Raising a lower bound with batches of operators: 6 electrons in 7 orbitals of the molecule ClC1=NB1 with its N–B bond stretched to 2.20 Å

The molecule CHBClN (SMILES ClC1=NB1), with its N–B bond stretched from 1.45 to 2.20 Å. It lies in the xy plane. Bond lengths in Å: Cl–C 1.76; C–N 1.24. We keep 6 electrons in 7 localized RHF/6-31G orbitals, and freeze the other 30. Filled in the mean field: 1 = σ(C–N), 2 = σ(Cl–C), 3 = p(N) + p(B). Empty: 4 = pz(B), 5 = σ*(N–B), 6 = σ*(Cl–C), 7 = σ*(C–N).

Let a_p and b_p remove an up and a down electron from orbital p, and E_pq = a_p†a_q + b_p†b_q. Then H = Σ h_pq E_pq + ½ Σ (pq|rs) (E_pq E_rs − δ_qr E_ps) is defined by these rounded integrals, with h_pq = h_qp and (pq|rs) = (qp|rs) = (rs|pq). Any others are set to zero. That can drop small repulsion integrals, apart from their mean field, which we add to h. With that and the rounding, this H is only a model of the active space. Energies are in millihartree.
h11 = −3684, h22 = −2670, h33 = −2482, h44 = −1550, h55 = −1599, h66 = −2052, h77 = −2151, h12 = −71, h13 = 142, h15 = −145, h16 = −10, h17 = 63, h23 = 207, h25 = 23, h26 = 358, h27 = −68, h35 = −351, h36 = 24, h37 = 9, h56 = 73, h57 = 78, h67 = 87
(11|11) = 821, (11|22) = 361, (11|33) = 532, (11|44) = 298, (11|55) = 347, (11|66) = 432, (11|77) = 730, (22|22) = 608, (22|33) = 277, (22|44) = 240, (22|55) = 234, (22|66) = 529, (22|77) = 380, (33|33) = 506, (33|44) = 274, (33|55) = 334, (33|66) = 326, (33|77) = 508, (44|44) = 458, (44|55) = 406, (44|66) = 252, (44|77) = 291, (55|55) = 449, (55|66) = 256, (55|77) = 333, (66|66) = 524, (66|77) = 449, (77|77) = 706
(13|13) = 60, (15|15) = 21, (16|16) = 16, (17|17) = 160, (23|23) = 10, (26|26) = 131, (27|27) = 15, (35|35) = 81, (36|36) = 45, (37|37) = 26, (45|45) = 22, (56|56) = 13, (57|57) = 10, (67|67) = 29
(11|13) = −32, (11|15) = 70, (11|16) = 23, (11|17) = −46, (11|23) = −39, (11|25) = −11, (11|26) = −112, (11|27) = 26, (11|35) = 108, (11|36) = −29, (11|56) = −19, (22|13) = −31, (22|16) = −16, (22|17) = 66, (22|23) = −15, (22|26) = −16, (22|27) = −10, (22|35) = 25, (22|36) = 67, (22|37) = −10, (22|56) = 33, (33|13) = −12, (33|15) = 29, (33|16) = 10, (33|17) = −86, (33|23) = −15, (33|26) = −59, (33|27) = 18, (33|35) = 99, (33|36) = −68, (33|37) = 11, (33|56) = −38, (33|67) = −11, (44|13) = 20, (44|17) = 23, (44|26) = −49, (44|35) = −59, (44|67) = 14, (55|13) = 29, (55|16) = 12, (55|26) = −46, (55|35) = −47, (55|36) = −15, (55|56) = −13, (55|67) = 15, (66|13) = −28, (66|15) = 17, (66|17) = 62, (66|23) = −23, (66|26) = −59, (66|35) = 42, (66|36) = 50, (66|56) = 24, (77|13) = −31, (77|15) = 58, (77|16) = 18, (77|17) = −36, (77|23) = −36, (77|25) = −10, (77|26) = −118, (77|27) = 18, (77|35) = 106, (77|36) = −27, (77|56) = −17
(12|13) = −11, (12|17) = 10, (12|67) = −12, (13|15) = 15, (13|27) = −11, (13|35) = −17, (13|37) = −21, (13|57) = −11, (13|67) = 26, (15|35) = 21, (15|37) = −10, (16|37) = 13, (16|67) = 13, (17|23) = −14, (17|26) = −34, (17|35) = −48, (17|36) = 60, (17|37) = −15, (17|56) = 30, (17|57) = 19, (17|67) = 13, (23|26) = 31, (25|26) = 15, (27|35) = 11, (27|67) = −17, (35|36) = −31, (35|56) = −15, (35|67) = −11, (36|56) = 22, (37|57) = 10

E₀ is the lowest energy of this finite-basis H for 6 electrons with total spin 0. ⟨H⟩ is linear in the moments γ_pq = ⟨E_pq⟩ and Γ(pq|rs) = ⟨E_pq E_rs⟩ − δ_qr γ_ps, the spin-free one- and two-electron reduced density matrices (RDMs). As H is real, we can take the state to be real, with γ_pq = γ_qp and Γ(pq|rs) = Γ(rs|pq) = Γ(qp|sr). Minimizing ⟨H⟩ over all values of the moments that meet a chosen set of necessary conditions is a semidefinite program, and gives a lower bound (the variational 2-RDM method, or bootstrap).

Our operators are the excitations E_pq, the triplet excitations M_pq = √6 b_p†a_q, the singlet pairs S_pq = b_q a_p + b_p a_q, the triplet pairs T_pq = √6 a_q a_p, the hole pairs S† and T†, and c_p = √2 a_p and c†. The square roots only clear fractions. Averaging a state over all directions of its spin leaves γ and Γ unchanged, so we always do so, for trial states too. Then γ and Γ determine the averages of our operators' products.

The N-representability conditions that we impose are:
- Sum rules, two for the number of electrons and one for the total spin: Σ γ_pp = 6, Σ_r Γ(pq|rr) = 5γ_pq and Σ_r Γ(pr|rq) = −γ_pq.
- Box bounds: 0 ≤ γ_pp ≤ 2, 0 ≤ Γ(pp|qq) ≤ 4, and any other γ is within ±1 and Γ within ±2.
- ⟨A†A⟩ ≥ 0 for each single operator A above.
- The square O†O has ⟨O†O⟩ ≥ 0 for every real combination O of the operators in a chosen basis, so that their moment matrix ⟨A†B⟩ is positive semidefinite. It has a block for each type of operator, and the constant 1 counts as type E. Complete blocks give the P (S, T), Q (S†, T†) and G (E, M) conditions.

This H is small enough to diagonalize, so we do that first. To make a trial state, we take the main kets of the exact lowest state, and optimize and round their amplitudes. This trial state, which we don't normalize, gives an upper bound. In its kets, pq creates the singlet pair a_p†b_q† + a_q†b_p†, and pp creates a_p†b_p†.
ψ = 200|11 22 33⟩ − 23|11 22 55⟩ − 17|11 33 66⟩ − 10|11 22 35⟩ − 10|22 33 77⟩ + 9|11 22 56⟩ − 8|11 22 66⟩ + 4|13 22 55⟩ + 3|17 22 35⟩ − 3|17 22 36⟩ + 2|11 22 36⟩ − 2|11 22 77⟩ + 2|11 23 55⟩ + 2|11 23 66⟩ − 2|11 25 33⟩ − 2|11 33 56⟩ + 2|11 55 66⟩ − 2|13 22 57⟩ + 2|13 22 67⟩ + 2|17 26 33⟩ − 2|22 33 55⟩ + |11 22 57⟩ + |11 26 35⟩ − |11 27 35⟩ + |11 35 66⟩ − |13 22 77⟩ + |17 22 55⟩ + |17 22 66⟩ − |22 33 66⟩ + |22 55 77⟩ − |22 56 77⟩ + |33 66 77⟩
Its energy is U ≈ −11242.250, and its correlation energy, counted from its first ket, is 45. The orbitals hold 1.99, 1.98, 1.95, 0.00, 0.04, 0.02 and 0.01 electrons, each rounded separately. By the gap we mean U minus the lower bound, and by a gain or loss a rise or fall of the lower bound. We also solve with complete blocks beforehand, and use that bound and E₀ to judge our progress and decide when to stop.

We start from the 149 operators that come nearest to annihilating ψ, and add 6 by a quick search that, after each solve, takes the candidate with the highest estimated gain per operator. That gives this basis:
Block E: all but the constant, E11, E22, E33, E41, E42, E43, E51, E52, E53, E61, E62, E63, E72 and E73
Block M: all but M41, M42, M43, M51, M52, M61, M62, M63, M71 and M72
Block S: all but S11, S12, S13, S23 and S33
Block S†: all but S44†, S45†, S46†, S47†, S56†, S57†, S67† and S77†
Block T: all but T12, T13, T15, T23 and T25
Block T†: all but T45†, T46†, T47†, T56†, T57† and T67†
Block c: c4, c5, c6, c7
Block c†: c1†, c2†, c3†
The bound is then −11326.1.

For a large molecule, one solve for each operator is too slow, so here we add batches of up to 9. A candidate is an operator or small group that would give its block a negative eigenvalue at the minimizer, and its square is that of the lowest eigenvector. In each round we shortlist up to 80 candidates, by cheap estimates that use ψ. Choices are made before rounding, and ties or very near ties are broken arbitrarily. Gains, losses and computed bounds follow from the rounded gaps, so a very small gain or loss shows as zero. Moments, matrix entries, weights and other diagnostics are each rounded from unrounded values, so they can disagree in the last digits, or show as zero when small. Numbers are computed in floating point unless they are called proved. Proved bounds are rounded outwards, and the windows between them come from the printed numbers, as do percentages. By the minimizer we mean the optimal moments, taken near their analytic centre if they aren't unique.

If a square averages to −v at the minimizer, forcing it up to zero should raise the bound by about kv²/2, where k is its stiffness. A new operator often gains more than that, since it allows other squares too. One extra solve gives the stiffness of every square: 1/k = gᵀ(∇²Φ)⁻¹g, where g is the gradient of that average with respect to the independent moments, and Φ = −μ Σ log det is the interior-point solver's barrier, summed over the blocks and scalar inequalities, at the central path's point with μ = gap/200.

Candidates can overlap, if they push the minimizer the same way. With C_ij = g_iᵀ(∇²Φ)⁻¹g_j, the overlap of two is C_ij/√(C_ii C_jj), and a batch's joint estimate is the maximum of w·v − wᵀCw/2 over weights w ≥ 0. We fill batches in several ways: by violation per operator, by estimate per operator, by whatever adds most to the joint estimate per operator, and by estimate within each of the two most promising blocks, if that gives a full batch that is new. To offset the factors √6, we divide the violations in blocks M, T and T† by 3 before comparing them. We then solve again for each batch and keep the best. The gains of single candidates and pairs are shown only for comparison, and the pairs are mostly those with the lowest and highest overlaps.

The dual solution is a certificate: it writes ⟨H⟩ as the bound plus nonnegative terms, such as weighted squares. A term's slack is its value in ψ, so the slacks add up to the gap and show where the bound, or ψ, falls short. In a tight certificate, an operator's square can therefore have a large weight only if the operator nearly annihilates ψ. A certificate's split into squares isn't unique, so squares that we quote in different places can come from different splits.

Round 1. The gap is 83.8.
The off-diagonal moments that lower the minimizer's energy most, relative to ψ, are Γ(17|36) = −0.36 (−0.08 in ψ; coefficient 120 in ⟨H⟩, counting every term with this moment), Γ(17|35) = 0.34 (0.08 in ψ; coefficient −96 in ⟨H⟩), Γ(17|17) = −0.25 (−0.10 in ψ; coefficient 160 in ⟨H⟩) and Γ(17|33) = 0.13 (0.00 in ψ; coefficient −172 in ⟨H⟩).
The candidates in any of the batches:
add | lowest eigenvector of the enlarged matrix | eigenvalue −v | eigenvector's square in ψ | k | kv²/2 | gain
1 | 0.6 E17 − 0.5 E35 + 0.4 E36 − 0.1 + … | −0.012 | 0.075 | 4000 | 0.3 | 1.6
E11 | 0.5 E17 − 0.5 E35 + 0.4 E36 − 0.07 E11 + … | −0.014 | 0.075 | 3800 | 0.4 | 1.8
E33 | 0.7 E17 − 0.5 E35 + 0.4 E36 − 0.09 E33 + … | −0.024 | 0.10 | 2600 | 0.7 | 3.2
E52 | 0.7 E37 + 0.5 E17 − 0.3 E26 − 0.1 E52 + … | −0.034 | 0.053 | 380 | 0.2 | 1.6
E53 | 0.5 E27 − 0.5 E17 + 0.4 E35 + 0.3 E53 + … | −0.22 | 0.15 | 260 | 6.3 | 22.5
E61 | 0.9 E37 − 0.2 E61 + 0.1 E31 − 0.1 E17 + … | −0.054 | 0.062 | 75 | 0.1 | 0.9
E62 | 0.7 E26 − 0.6 E17 + 0.2 E25 + 0.2 E62 + … | −0.072 | 0.064 | 470 | 1.2 | 6.5
E63 | 0.7 E17 + 0.5 E36 − 0.4 E35 + 0.3 E63 + … | −0.14 | 0.15 | 480 | 4.7 | 11.7
E73 | 0.8 E16 + 0.4 E25 − 0.2 E15 − 0.2 E73 + … | −0.086 | 0.10 | 110 | 0.4 | 1.2
M63 | 0.6 M36 − 0.6 M35 − 0.3 M17 − 0.2 M63 + … | −0.33 | 0.32 | 80 | 4.4 | 8.2
S11 | 0.9 S77 + 0.2 S55 + 0.1 S11 + 0.1 S67 + … | −0.061 | 0.040 | 48 | 0.1 | 2.1
S33 | 0.6 S66 + 0.5 S55 − 0.4 S56 + 0.3 S33 + … | −0.22 | 0.14 | 14 | 0.3 | 8.5
S44† | 0.9 S22† + 0.4 S33† + 0.2 S66† + 0.006 S44† + … | −0.00016 | 0.052 | 1400 | <0.1 | 0.0
S56† | 0.9 S33† − 0.3 S56† − 0.3 S22† + 0.2 S55† + … | −0.19 | 0.17 | 54 | 1.0 | 7.8
S77† | 0.9 S11† + 0.3 S22† + 0.2 S33† + 0.1 S77† + … | −0.073 | 0.052 | 940 | 2.5 | 4.4
T13 | 0.7 T67 − 0.6 T57 − 0.2 T37 − 0.2 T13 + … | −0.10 | 0.11 | 100 | 0.5 | 2.1
T25 | 0.7 T26 + 0.5 T25 + 0.3 T27 + 0.3 T67 + … | −0.045 | 0.0086 | 270 | 0.3 | 0.9
Some pairs of them:
one | other | overlap | gain from both
1 | E11 | 0.98 | 4.1
1 | E33 | 0.91 | 11.6
1 | S33 | 0.05 | 10.1
S11 | S56† | −0.64 | 10.1
The batches:
filled by | candidates | sum of estimates | joint estimate | gain
most violated | S33; E53; S56†; E63; M63; E73; S77†; E62; S11 | 20.9 | 17 | 61.3
highest estimates | E53; E63; M63; S77†; E62; S56†; E33; T13; E73 | 21.7 | 17 | 60.0
best joint estimate | E53; M63; S77†; E62; T25; E52; E63; S44†; E33 | 20.3 | 19 | 59.0
block E only | E53; E63; E62; E33; E73; E11; 1; E52; E61 | 14.3 | 11 | 62.1
We keep the constant, E11, E33, E52, E53, E61, E62, E63 and E73. The sum E11 + E77 counts the electrons in σ(C–N) and σ*(C–N) together, and that number fluctuates much less than its parts: its variance is 0.0018 in ψ, against 0.015 for E11 alone. The new certificate has E11 in the square of E11 + 0.97 E77 + 0.61 E33 − 3.21 + …, with weight 337.

Round 2. The gap is 21.67.
Slack in each block or other part of the certificate, leaving out any that rounds to zero: E 12.7, M 4.3, S 1.5, S† 2.6, T 0.3, T† 0.3.
Terms with most slack, taking at most one from each block: the square of E17 − 0.24 E11 − 0.23 E77 + 0.88 + … with weight 616 has 6; the square of M17 − 0.46 M35 − 0.38 M16 − 0.33 M37 + … with weight 55 has 1.9.
Off the diagonal, the energy is lowered most by Γ(17|17) = −0.23 (−0.10 in ψ; coefficient 160 in ⟨H⟩), γ35 = −0.065 (−0.084 in ψ; coefficient −702 in ⟨H⟩), γ26 = −0.007 (−0.001 in ψ; coefficient 716 in ⟨H⟩) and γ15 = 0.015 (0.002 in ψ; coefficient −290 in ⟨H⟩).
The candidates in any of the batches:
add | eigenvector | −v | in ψ | k | kv²/2 | gain
E51 | 0.6 E35 + 0.5 E16 + 0.4 E15 + 0.07 E51 + … | −0.0074 | 0.0086 | 4200 | 0.11 | 0.51
M62 | 0.7 M26 + 0.4 M15 − 0.4 M17 − 0.09 M62 + … | −0.026 | 0.014 | 550 | 0.19 | 0.33
M63 | 0.6 M35 − 0.6 M36 − 0.4 M17 + 0.1 M63 + … | −0.058 | 0.029 | 480 | 0.81 | 1.84
M71 | 0.9 M17 + 0.3 M36 − 0.1 M71 − 0.1 M26 + … | −0.091 | 0.037 | 100 | 0.41 | 6.86
S11 | 0.9 S77 + 0.3 S56 + 0.2 S55 + 0.1 S11 + … | −0.061 | 0.027 | 1600 | 3.0 | 5.85
S13 | 0.8 S67 + 0.5 S55 + 0.2 S56 + 0.1 S13 + … | −0.023 | 0.014 | 410 | 0.11 | 0.80
S33 | 0.6 S55 + 0.6 S66 + 0.4 S77 + 0.2 S33 + … | −0.058 | 0.016 | 63 | 0.11 | 2.07
S56† | 0.8 S33† − 0.5 S11† − 0.3 S12† − 0.2 S56† + … | −0.048 | 0.017 | 400 | 0.46 | 1.36
S57† | 0.8 S13† − 0.4 S22† + 0.3 S33† − 0.04 S57† + … | −0.0025 | 0.0079 | 1100 | <0.01 | 0.09
S67† | 0.9 S13† − 0.3 S12† + 0.2 S23† + 0.1 S67† + … | −0.019 | 0.013 | 2500 | 0.45 | 0.84
S77† | 0.9 S11† + 0.3 S33† + 0.2 S22† + 0.1 S77† + … | −0.064 | 0.028 | 1900 | 3.9 | 6.92
T13 | 0.7 T17 − 0.4 T35 + 0.3 T37 − 0.01 T13 + … | −0.00054 | 0.0072 | 15000 | <0.01 | 0.02
Some pairs of them:
one | other | overlap | gain from both
M62 | S33 | 0.00 | 2.47
M63 | S56† | 0.48 | 2.42
M71 | S57† | 0.87 | 6.91
S67† | S77† | −0.18 | 8.77
The batches:
filled by | candidates | sum of estimates | joint estimate | gain
most violated | S77†; S11; S33; S56†; M71; S13; M63; S67†; M62 | 9.44 | 5.9 | 14.17
highest estimates | S77†; S11; M63; S56†; S67†; M71; M62; E51; S13 | 9.44 | 5.9 | 13.03
best joint estimate | S77†; S67†; S11; M63; S13; S33; M62; T13; S57† | 8.57 | 6.0 | 13.45
We keep M62, M63, M71, S11, S13, S33, S56†, S67† and S77†. To see why M17 and M71 go together, note that M17|22 33 77⟩ = −M71|11 22 33⟩. These kets have amplitudes −10 and 200 in ψ, so they cancel in M17 − 0.05 M71. Its square averages to 0.0015 in ψ, against 0.016 for M17 alone.

Round 3. The gap is 7.50.
Slack by part: E 4.2, M 1.6, S 0.7, S† 0.8, T 0.1, T† 0.1.
Off the diagonal, the energy is lowered most by Γ(11|35) = −0.194 (−0.169 in ψ; coefficient 216 in ⟨H⟩), γ26 = −0.008 (−0.001 in ψ; coefficient 716 in ⟨H⟩), Γ(17|36) = −0.106 (−0.077 in ψ; coefficient 120 in ⟨H⟩) and Γ(17|17) = −0.118 (−0.099 in ψ; coefficient 160 in ⟨H⟩).
The candidates in any of the batches:
add | eigenvector | −v | in ψ | k | kv²/2 | gain
E51 | 0.6 E35 + 0.4 E27 + 0.3 E15 + 0.05 E51 + … | −0.0034 | 0.0038 | 14000 | 0.08 | 0.28
E72 | 0.8 E35 + 0.3 E27 + 0.3 E17 + 0.06 E72 + … | −0.0060 | 0.0085 | 10000 | 0.18 | 0.41
M51 | 0.6 M35 + 0.4 M27 + 0.4 M15 − 0.04 M51 + … | −0.0059 | 0.0067 | 1900 | 0.03 | 0.15
M52 | 0.5 M26 + 0.4 M35 + 0.4 M22 − 0.03 M52 + … | −0.0028 | 0.0059 | 3300 | 0.01 | 0.04
M61 | 0.5 M37 + 0.5 M26 − 0.3 M33 − 0.021 M61 + … | −0.0016 | 0.0089 | 2900 | <0.01 | 0.03
M72 | 0.6 M17 + 0.4 M35 − 0.3 M16 − 0.025 M72 + … | −0.0033 | 0.0079 | 3800 | 0.02 | 0.10
S12 | 0.9 S77 − 0.3 S67 + 0.2 S57 + 0.04 S12 + … | −0.0023 | 0.0036 | 5500 | 0.01 | 0.08
S23 | 0.7 S66 + 0.4 S57 + 0.3 S77 + 0.05 S23 + … | −0.0030 | 0.0031 | 280 | <0.01 | 0.09
S57† | 0.8 S13† + 0.5 S33† − 0.3 S12† − 0.05 S57† + … | −0.0030 | 0.0024 | 9200 | 0.04 | 0.16
T13 | 0.7 T17 − 0.6 T35 + 0.2 T26 − 0.012 T13 + … | −0.00064 | 0.0033 | 30000 | 0.01 | 0.03
T15, T25 | 0.6 T17 + 0.6 T35 + 0.4 T26 + 0.3 T25 + … | −0.00085 | 0.0046 | 5400 | <0.01 | 0.01
T57† | 0.9 T17† − 0.2 T16† − 0.2 T37† + 0.015 T57† + … | −0.00086 | 0.0023 | 29000 | 0.01 | 0.04
Some pairs of them:
one | other | overlap | gain from both
E51 | E72 | 0.48 | 0.68
M51 | M72 | 0.51 | 0.24
S57† | T13 | 0.05 | 0.18
T13 | T15, T25 | −0.16 | 0.05
The batches:
filled by | candidates | sum of estimates | joint estimate | gain
most violated | E72; E51; S57†; S23; S12; M51; M72; M52; M61 | 0.37 | 0.21 | 1.14
highest estimates | E72; E51; S57†; M51; M72; S12; M52; T57†; T13 | 0.39 | 0.22 | 0.99
best joint estimate | E72; T13; S57†; T57†; E51; T15, T25; M51; S23 | 0.35 | 0.23 | 1.00
We keep E51, E72, M51, M52, M61, M72, S12, S23 and S57†.

With 27 operators added, the bound is −11248.61 and the gap is 6.36. We stop here, because little is left to gain in this way.

To judge what completing one block would gain, we can add up kv²/2 over the negative eigenvectors that it would have at the last minimizer:
block | lowest eigenvalue | Σ kv²/2 | gain
E | −0.000030 | <0.01 | 0.00
M | −0.000081 | <0.01 | 0.01
S† | −0.00013 | <0.01 | 0.01
T | −0.0011 | 0.01 | 0.05
T† | −0.00046 | <0.01 | 0.04
Completing every block, which gives all of P, Q and G, would leave a gap of 6.29. Adding the T1 and T2 conditions as well, ⟨O†O + OO†⟩ ≥ 0 for every cubic O, would leave 1.021.

Call an orbital full if it holds over 1.5 electrons in ψ, empty if under 0.5, and otherwise half-full. This is what the bound loses when a whole class of operators is taken out of the basis, leaving aside the constant and any linear operators:
block | takes electrons from | puts them into | operators | loss
E | full | full | 8 | 13.19
E | empty | full | 12 | 78.3
E | empty | empty | 16 | 13.49
E | full | empty | 9 | 69.4
M | full | full | 9 | 1.06
M | empty | full | 12 | 1.21
M | empty | empty | 16 | 1.39
M | full | empty | 9 | 1.12
S | full, full | – | 6 | 2.04
S | empty, full | – | 12 | 0.81
S | empty, empty | – | 10 | 2.77
S† | – | full, full | 6 | 1.68
S† | – | empty, full | 12 | 0.40
S† | – | empty, empty | 6 | 1.62
T | empty, full | – | 10 | 0.12
T | empty, empty | – | 6 | 0.06
T† | – | full, full | 3 | 0.03
T† | – | empty, full | 12 | 0.31

The sum-of-squares certificate for the conditions that we chose, rounded to rational numbers and verified in exact arithmetic, proves E₀ ≥ −11248.61. These are some of its main squares:
weight | operator | slack
645 | E17 − 0.35 E77 − 0.32 E11 + 1.06 + … | 0.7
320 | E11 + 0.95 E77 + 0.46 E33 − 2.9 + … | 0.7
259 | E26 − 0.13 E36 + 0.12 E25 + 0.1 E55 + … | 0.3
97 | S66 + 0.3 S56 + 0.28 S67 + 0.14 S77 + … | 0.2
95 | E55 + 0.85 E33 + 0.84 E44 − 1.71 + … | 0.5
73 | E35 − 0.64 E36 + 0.43 E15 − 0.37 + … | 0.4
The sum E11 + E77 counts the electrons in σ(C–N) and σ*(C–N) together, and that number fluctuates much less than its parts: its variance is 0.0018 in ψ, against 0.015 for E77 alone.
Since E26 puts an electron into the nearly full σ(Cl–C), it nearly annihilates ψ, and its square averages to only 0.016 there.
Since S66 takes an electron from the nearly empty σ*(Cl–C), it nearly annihilates ψ, and its square averages to only 0.036 there.

With the trial state, we have proved −11248.61 ≤ E₀ ≤ −11242.24, a window of 6.37, or 14% of ψ's correlation energy. Our earlier diagonalization gave E₀ ≈ −11243.21, so the lower bound is off by 5.40 and the upper by 0.97.